Cutting planes from counting electrons and coupling spins: 6 electrons in 6 orbitals of SiC at 1.85 Å

SiC, with its nuclei 1.85 Å apart along z. We keep 6 electrons in 6 localized ROHF/cc-pVTZ orbitals of the triplet, and freeze the other 14. Filled in the mean field: 1 = σ(Si–C), 2 = πx(Si–C). Half filled: 3 = sp(C), 4 = πy(Si–C). Empty: 5 = πy*(Si–C), 6 = πx*(Si–C).

H = Σ h_pq E_pq + ½ Σ (pq|rs)(E_pq E_rs − δ_qr E_ps), where E_pq = a_p†a_q + b_p†b_q, and a and b annihilate up and down electrons. Our bounds are for this finite model, defined by these rounded integrals, with h_pq = h_qp, (pq|rs) = (qp|rs) = (rs|pq) and all others zero. All energies are in millihartree.
h11 = −2987, h22 = −2159, h33 = −2490, h44 = −2425, h55 = −1698, h66 = −1979, h13 = 7, h26 = 458, h45 = 303
(11|11) = 570, (11|22) = 416, (11|33) = 484, (11|44) = 488, (11|55) = 326, (11|66) = 403, (22|22) = 365, (22|33) = 366, (22|44) = 366, (22|55) = 299, (22|66) = 358, (33|33) = 543, (33|44) = 443, (33|55) = 295, (33|66) = 375, (44|44) = 472, (44|55) = 314, (44|66) = 362, (55|55) = 352, (55|66) = 312, (66|66) = 374
(12|12) = 63, (13|13) = 89, (14|14) = 87, (15|15) = 17, (16|16) = 42, (23|23) = 18, (24|24) = 16, (25|25) = 10, (26|26) = 109, (34|34) = 29, (35|35) = 13, (36|36) = 23, (45|45) = 69, (46|46) = 12, (56|56) = 14
(11|13) = −35, (11|26) = −118, (11|45) = −88, (22|13) = −17, (22|26) = −54, (22|45) = −36, (33|13) = 57, (33|26) = −122, (33|45) = −97, (44|13) = 9, (44|26) = −102, (44|45) = −90, (55|13) = −29, (55|26) = 11, (55|45) = 14, (66|13) = −2, (66|26) = −49, (66|45) = −37
(12|16) = −44, (12|23) = 4, (12|36) = −20, (13|26) = −40, (13|45) = −36, (14|15) = −29, (14|34) = 17, (14|35) = −21, (15|34) = −14, (15|35) = 7, (16|23) = −13, (16|36) = 19, (23|36) = −15, (24|46) = −9, (24|56) = 11, (25|46) = 8, (25|56) = 6, (26|45) = 69, (34|35) = −14, (46|56) = −3

How far can a lower bound on the energy E of the lowest triplet be raised by linear inequalities that can be derived by hand, with no new matrix conditions? The variational 2-RDM (two-electron reduced density matrix) lower bound, or bootstrap, is a semidefinite program. Its unknowns are the one- and two-body moments (expectation values), and it minimizes ⟨H⟩ under conditions that the true state meets. The moments that it finds, the minimizer, need not be those of any state. They can be taken real, and averaged over spin rotations and the changes of orbitals' signs that leave H unchanged. For an open shell, averaging over rotations makes the program smaller but the bound weaker. We start with the sum rules ⟨N⟩ = 6, ⟨E_pq N⟩ = 6⟨E_pq⟩ and ⟨S²⟩ = 2, and with ⟨O†O⟩ ≥ 0 for every O that removes two electrons (the P condition), adds two (Q) or moves one (G). At each step we try several further conditions, and keep the cheapest that gains at least three quarters as much as the best.

For orbital 1, say, n1 = E11, m1 = 2 − n1, q1 = n1 − 1, S1 is its spin, and z1, s1 and d1 project on zero, single and double occupation. A configuration lists the number of electrons in each orbital. The upper bound comes from a truncated configuration-interaction (CI) trial state, here CI in the configurations 221100, 201102, 211101, 211011, 221010, 112101, 122010, 120210, 021210, 201012, 102012 and 120102, at −9173.596. Its main configurations, with their weights rounded down, are 221100 87.8%, 201102 4.9%, 211101 3.3%, 211011 2.1%, 221010 0.78%, 112101 0.26%. We build several such states with the help of full CI, which is affordable here, and pick one with a small error. Full CI also guides the search, by showing how much is left to gain. Numbers are computed in floating point unless they are called proved. Proved bounds are rounded outwards. Unproved energies and gains can be off by 1 in their last digit, as we round them so that they add up. Working uses the printed numbers, an expectation value given without working uses the unrounded moments, and a 0 may be a small number rounded.

Step 1. P, Q and G give −9197.710, which leaves a gap of 24.114. We show a few of the moments, rounded, in units of 10⁻³. We mostly pick ones that differ a lot from the trial state's, or that a test below depends on.
moment | meaning | trial state | minimizer
m2 | holes in πx(Si–C) | 160 | 565
q4 | excess electrons in πy(Si–C) | −31 | 251
s4 | πy(Si–C) singly occupied | 965 | 718
q4n5 | excess electrons in πy(Si–C) times electrons in πy*(Si–C) | −31 | −80
S3·S4 | spin correlation of sp(C) and πy(Si–C) | 240 | 186
S3·S5 | spin correlation of sp(C) and πy*(Si–C) | 7 | −90
E54 | an electron from πy(Si–C) to πy*(Si–C) | 77 | 254
Against the trial state, the minimizer changes the terms of H that move no electrons by +47.45. Among the others, it saves most on moving an electron from πy(Si–C) to πy*(Si–C) (−38.90), then two electrons from πx(Si–C) and πy(Si–C) to πy*(Si–C) and πx*(Si–C) (−16.48).

To find the numbered tests, we scan thousands of simple inequalities at the minimizer, and pick a few that it breaks, favouring short ones with a large estimated gain. For contrast, we sometimes add one that it meets.

(1) X = q4 + n5, the electrons in πy(Si–C) and πy*(Si–C) less 1, takes integer values, so X² ≥ X.
⟨X⟩ = ⟨q4 + n5⟩ = 251 + 173 = 424
⟨X²⟩ = ⟨1 + n5 − s4 + 2 d5 + 2 q4n5⟩ = 1000 + 173 − 718 + 2(21) + 2(−80) = 337
⟨½X(X − 1)⟩ = ½(337) − ½(424) = −43.5, which is impossible. The trial state gives 1.8.

(2) The spin of sp(C) can couple to πy(Si–C) only while that holds one electron, and S3·S4 is −¾ in a singlet and ¼ in a triplet. So S3·S4 ≤ ¼ s4.
⟨¼ s4 − S3·S4⟩ = ¼(718) − 186 = −6.5, which is impossible. The trial state gives 1.5. Mixing in 6.5/8 ≈ 81% of the trial state would repair it, so alone it can close at most that much of the gap.

(3) The spin of πy*(Si–C) can't pair fully with sp(C) and πy(Si–C) at once. They have spin j ≤ 1, and its product with a spin ½ is at least −(j + 1)/2. So S5·(S3 + S4) ≥ −s5.
⟨s5 + S3·S5 + S4·S5⟩ = 132 + (−90) + (−69) = −27, which is impossible. The trial state gives 42. So alone it can close at most 27/69 ≈ 39% of the gap.

A condition's cost is its number of Lagrange multipliers: one for an equation or inequality, and r(r + 1)/2 for each spin block with r rows, which makes 2034 for P, Q and G. Its gain is the rise in the bound when we add it and solve again.
condition | cost | gain
(1) alone | 1 | 0.836
(2) alone | 1 | 0.081
(3) alone | 1 | 0.159
(1), (2) and (3) | 3 | 1.244
(1) for every choice of orbitals | 15 | 1.170
(2) for every choice of orbitals | 30 | 0.125
(3) for every choice of orbitals | 60 | 0.190
We keep (1), (2) and (3), and the gap falls to 22.870.

Step 2.
moment | meaning | trial state | minimizer
m2 | holes in πx(Si–C) | 160 | 549
n6 | electrons in πx*(Si–C) | 161 | 141
q3n5 | excess electrons in sp(C) times electrons in πy*(Si–C) | 2 | −46
S4·S6 | spin correlation of πy(Si–C) and πx*(Si–C) | −1 | 19
E54 | an electron from πy(Si–C) to πy*(Si–C) | 77 | 250

(4) W = S3·S6 − 3 S4·S6 vanishes unless πx*(Si–C) has an unpaired electron. If only orbital 3 has one too, W ≥ −¾, and if only 4 has, W ≥ −¾. If both have, W is −½ in the quartet and ½ ± ½√13 in the doublets. So, rounding down, W ≥ −(11/8) s6.
⟨(11/8) s6 + S3·S6 − 3 S4·S6⟩ = (11/8)(39) + (−35) − 3(19) ≈ −38, which is impossible. The trial state gives 74. So alone it can close at most 38/112 ≈ 34% of the gap.

(5) X = m2 − n6, or 2 less the electrons in πx(Si–C) and πx*(Si–C), takes integer values, so X² ≥ X.
⟨X⟩ = ⟨m2 − n6⟩ = 549 − 141 = 408
⟨X²⟩ = ⟨m2 + n6 + 2 z2 + 2 d6 − 2 m2n6⟩ = 549 + 141 + 2(39) + 2(51) − 2(264) = 342
⟨½X(X − 1)⟩ = ½(342) − ½(408) = −33, which is impossible. The trial state gives 1.6.

(6) An odd number of electrons in πy*(Si–C) and πx*(Si–C) leaves a net spin. With Y = 2 q3 + n5 + n6 − 1 and T = S5 + S6, Y + 2Tz is odd, so its square is at least 1, and averaging over rotations gives 3Y² + 4T² ≥ 3.
⟨Y²⟩ = ⟨5 − 4 q3 − n5 − n6 − 4 s3 + 2 d5 + 2 d6 + 4 q3n5 + 4 q3n6 + 2 n5n6⟩ = 5000 − 4(52) − 160 − 141 − 4(947) + 2(20) + 2(51) + 4(−46) + 4(−42) + 2(70) = 633
⟨T²⟩ = ⟨¾ s5 + ¾ s6 + 2 S5·S6⟩ = ¾(121) + ¾(39) + 2(−16) = 88
⟨3Y² + 4T² − 3⟩ = 3(633) + 4(88) − 3000 = −749, which is impossible. The trial state gives 192. So alone it can close at most 749/941 ≈ 80% of the gap.

condition | cost | gain
(4) alone | 1 | 0.111
(5) alone | 1 | 0.289
(6) alone | 1 | 0.619
(5) for every choice of orbitals | 15 | 0.338
(6) for every choice of orbitals | 60 | 0.661
(4) for every choice of orbitals | 120 | 0.112
We keep (6) alone, and the gap falls to 22.251.

Step 3.
moment | meaning | trial state | minimizer
m2 | holes in πx(Si–C) | 160 | 521
n6 | electrons in πx*(Si–C) | 161 | 143
q3 | excess electrons in sp(C) | 4 | 27
S4·S6 | spin correlation of πy(Si–C) and πx*(Si–C) | −1 | 27
E54 | an electron from πy(Si–C) to πy*(Si–C) | 77 | 249

(7) An odd number of electrons in πx*(Si–C) leaves a net spin. With Y = 2 m2 − n6 − 1 and T = 2 S1 − S6, Y + 2Tz is odd, so 3Y² + 4T² ≥ 3.
⟨Y²⟩ = ⟨1 + 3 n6 + 8 z2 + 2 d6 − 4 m2n6⟩ = 1000 + 3(143) + 8(44) + 2(50) − 4(272) = 793
⟨T²⟩ = ⟨3 s1 + ¾ s6 − 4 S1·S6⟩ = 3(8) + ¾(42) − 4(3) = 43.5
⟨3Y² + 4T² − 3⟩ = 3(793) + 4(43.5) − 3000 = −447, which is impossible. The trial state gives 86. So alone it can close at most 447/533 ≈ 84% of the gap.

(8) The spin of πy(Si–C) can couple to πx*(Si–C) only while that holds one electron. So S4·S6 ≤ ¼ s6.
⟨¼ s6 − S4·S6⟩ = ¼(42) − 27 = −16.5, which is impossible. The trial state gives 15.6. So alone it can close at most 16.5/32.1 ≈ 51% of the gap.

(9) An orbital that is empty or doubly occupied acts as a spin ½ (Anderson's pseudospin), which adding a pair flips. W = ¼[(n2 − 1)(n3 − 1) − (E23² + E32²)] is a product of the pseudospins of πx(Si–C) and sp(C). It is ¼ or −¾ if neither is singly occupied, and otherwise 0. So W ≤ ¼(1 − s3).
⟨¼(1 − s3) − W⟩ = ⟨¼ − ¼ q3 − ¼ s3 + ¼ m2q3 + ½ E32²⟩ = 250 − ¼(27) − ¼(972) + ¼(−10) + ½(−3) = −3.75, which is impossible. The trial state gives 1.6. So alone it can close at most 3.75/5.35 ≈ 70% of the gap.

A triangle inequality says that the probabilities of an occupation pattern on three spin orbitals and of its opposite have a nonnegative sum.
condition | cost | gain
(7) alone | 1 | 0.175
(8) alone | 1 | 0.301
(9) alone | 1 | 0.057
(5) alone | 1 | 0.335
(5) for every choice of orbitals | 15 | 0.335
(8) for every choice of orbitals | 30 | 0.323
(9) for every choice of orbitals | 30 | 0.057
(7) for every choice of orbitals | 120 | 0.325
all triangle inequalities | 440 | 0.640
We keep all triangle inequalities, and the gap falls to 21.611.

Step 4.
moment | meaning | trial state | minimizer
m2 | holes in πx(Si–C) | 160 | 508
q4 | excess electrons in πy(Si–C) | −31 | 223
m2q4 | holes in πx(Si–C) times excess electrons in πy(Si–C) | −24 | 221
S4·S6 | spin correlation of πy(Si–C) and πx*(Si–C) | −1 | 27
E54 | an electron from πy(Si–C) to πy*(Si–C) | 77 | 246
Against the trial state, the minimizer changes the terms of H that move no electrons by +45.66. Among the others, it saves most on moving an electron from πy(Si–C) to πy*(Si–C) (−35.12), then two electrons from πx(Si–C) and πy(Si–C) to πy*(Si–C) and πx*(Si–C) (−15.08).

(10) An odd number of electrons in πx(Si–C), πy(Si–C), πy*(Si–C) and πx*(Si–C) leaves a net spin. With Y = m2 − q4 − n5 − n6 and T = S2 − S4 − S5 + S6, Y + 2Tz is odd, so 3Y² + 4T² ≥ 3.
⟨Y²⟩ = ⟨1 + m2 + n5 + n6 + 2 z2 − s4 + 2 d5 + 2 d6 − 2 m2q4 − 2 m2n5 − 2 m2n6 + 2 q4n5 + 2 q4n6 + 2 n5n6⟩ = 1000 + 508 + 165 + 138 + 2(58) − 735 + 2(20) + 2(49) − 2(221) − 2(181) − 2(253) + 2(−41) + 2(0) + 2(63) = 64
⟨T²⟩ = ⟨¾ s2 + ¾ s4 + ¾ s5 + ¾ s6 − 2 S2·S4 − 2 S2·S5 + 2 S2·S6 + 2 S4·S5 − 2 S4·S6 − 2 S5·S6⟩ = ¾(393) + ¾(735) + ¾(125) + ¾(39) − 2(43) − 2(12) + 2(−14) + 2(−80) − 2(27) − 2(−13) = 643
⟨3Y² + 4T² − 3⟩ = 3(64) + 4(643) − 3000 = −236, which is impossible. The trial state gives 397. So alone it can close at most 236/633 ≈ 37% of the gap.

(11) Let T = S1 + S3 + S6, the spin of σ(Si–C), sp(C) and πx*(Si–C), and X = s3 − s1 − s6. If just 3 is singly occupied, X = 1 and a spin is left over, so T² ≥ ¾. Otherwise X ≤ 0. So T² ≥ ¾X.
⟨T² − ¾X⟩ = ⟨(3/2) s1 + (3/2) s6 + 2 S1·S3 + 2 S1·S6 + 2 S3·S6⟩ = (3/2)(8) + (3/2)(39) + 2(0) + 2(3) + 2(−29) = 18.5, so it holds. The trial state gives 81.

(12) W = S2·S6 − 2 S4·S6 vanishes unless πx*(Si–C) has an unpaired electron. If only orbital 2 has one too, W ≥ −¾, and if only 4 has, W ≥ −½. If both have, W is −¼ in the quartet and ¼ ± ½√7 in the doublets. So, rounding down, W ≥ −(9/8) s6.
⟨(9/8) s6 + S2·S6 − 2 S4·S6⟩ = (9/8)(39) + (−14) − 2(27) ≈ −24.1, which is impossible. The trial state gives 59. So alone it can close at most 24.1/83.1 ≈ 29% of the gap.

condition | cost | gain
(10) alone | 1 | 0.144
(12) alone | 1 | 0.123
(5) alone | 1 | 0.114
(10) and (12) | 2 | 0.164
(5) for every choice of orbitals | 15 | 0.114
(11) for every choice of orbitals | 60 | 0.000
(12) for every choice of orbitals | 120 | 0.245
We keep (12) for every choice of orbitals, and the gap falls to 21.366.

Step 5. The unit is now 10⁻⁴.
moment | meaning | trial state | minimizer
m2 | holes in πx(Si–C) | 1602 | 5303
q4 | excess electrons in πy(Si–C) | −315 | 2331
q3n5 | excess electrons in sp(C) times electrons in πy*(Si–C) | 20 | −215
E54 | an electron from πy(Si–C) to πy*(Si–C) | 767 | 2562
E62E54 | electrons from πx(Si–C) to πx*(Si–C) and from πy(Si–C) to πy*(Si–C) | −1923 | −3158

(13) X = q3 + q4 + n5, the electrons in sp(C), πy(Si–C) and πy*(Si–C) less 2, takes integer values, so X² ≥ X.
⟨X⟩ = ⟨q3 + q4 + n5⟩ = 165 + 2331 + 1708 = 4204
⟨X²⟩ = ⟨2 + n5 − s3 − s4 + 2 d5 + 2 q3q4 + 2 q3n5 + 2 q4n5⟩ = 20000 + 1708 − 9620 − 7199 + 2(197) + 2(26) + 2(−215) + 2(−432) = 4041
⟨½X(X − 1)⟩ = ½(4041) − ½(4204) = −81.5, which is impossible. The trial state gives 15. So alone it can close at most 81.5/96.5 ≈ 84% of the gap.

condition | cost | gain
(13) alone | 1 | 0.089
(10) alone | 1 | 0.003
(5) alone | 1 | 0.318
(13) for every choice of orbitals | 20 | 0.112
We keep (5) alone, and the gap falls to 21.048.

Erdahl's T1 condition is ⟨O†O + OO†⟩ ≥ 0 for any sum O of products of three annihilators. The three-body terms cancel. T2 is like T1, but for products of a creator followed by two annihilators. T2′ extends T2 by letting each of its two squares add its own single annihilators, on any of the same orbitals, to O.
These five additions cost 565, and close 13% of the gap. Leaving out each addition in turn would lose 0.454, 0.000, 0.476, 0.449 and 0.318. So (6) could now be dropped. For comparison, P, Q and G would leave 14.706 with all of T1 at a cost of 2695, or 4.497 with all of T2′ at a cost of 30201. On top of all of T2′, our inequalities would still gain 0.043, so it doesn't imply them all.

For the member of the multiplet with Sz = S, which S₊ annihilates, instead of the average over rotations, P, Q and G alone would cost 5772 and leave an energy gap of 7.994.

For the conditions that we kept, the Lagrange multipliers write H as a constant plus terms with nonnegative expectation values (a sum-of-squares certificate, too long to print). Rounding them and the trial state, checking in exact arithmetic and rounding the result outwards proves −9194.645 ≤ E ≤ −9173.596.
Evaluating the certificate in the trial state shows where the remaining gap is, rounded so as to add up: 3.021 in P, 5.343 in Q, 10.660 in G, 0.332 in (1), (2) and (3), 0.608 in all triangle inequalities, 1.040 in (12) for every choice of orbitals and 0.044 in (5). The other condition has under 0.001. Full CI gives −9175.263, so 1.667 of the gap is the trial state's own error.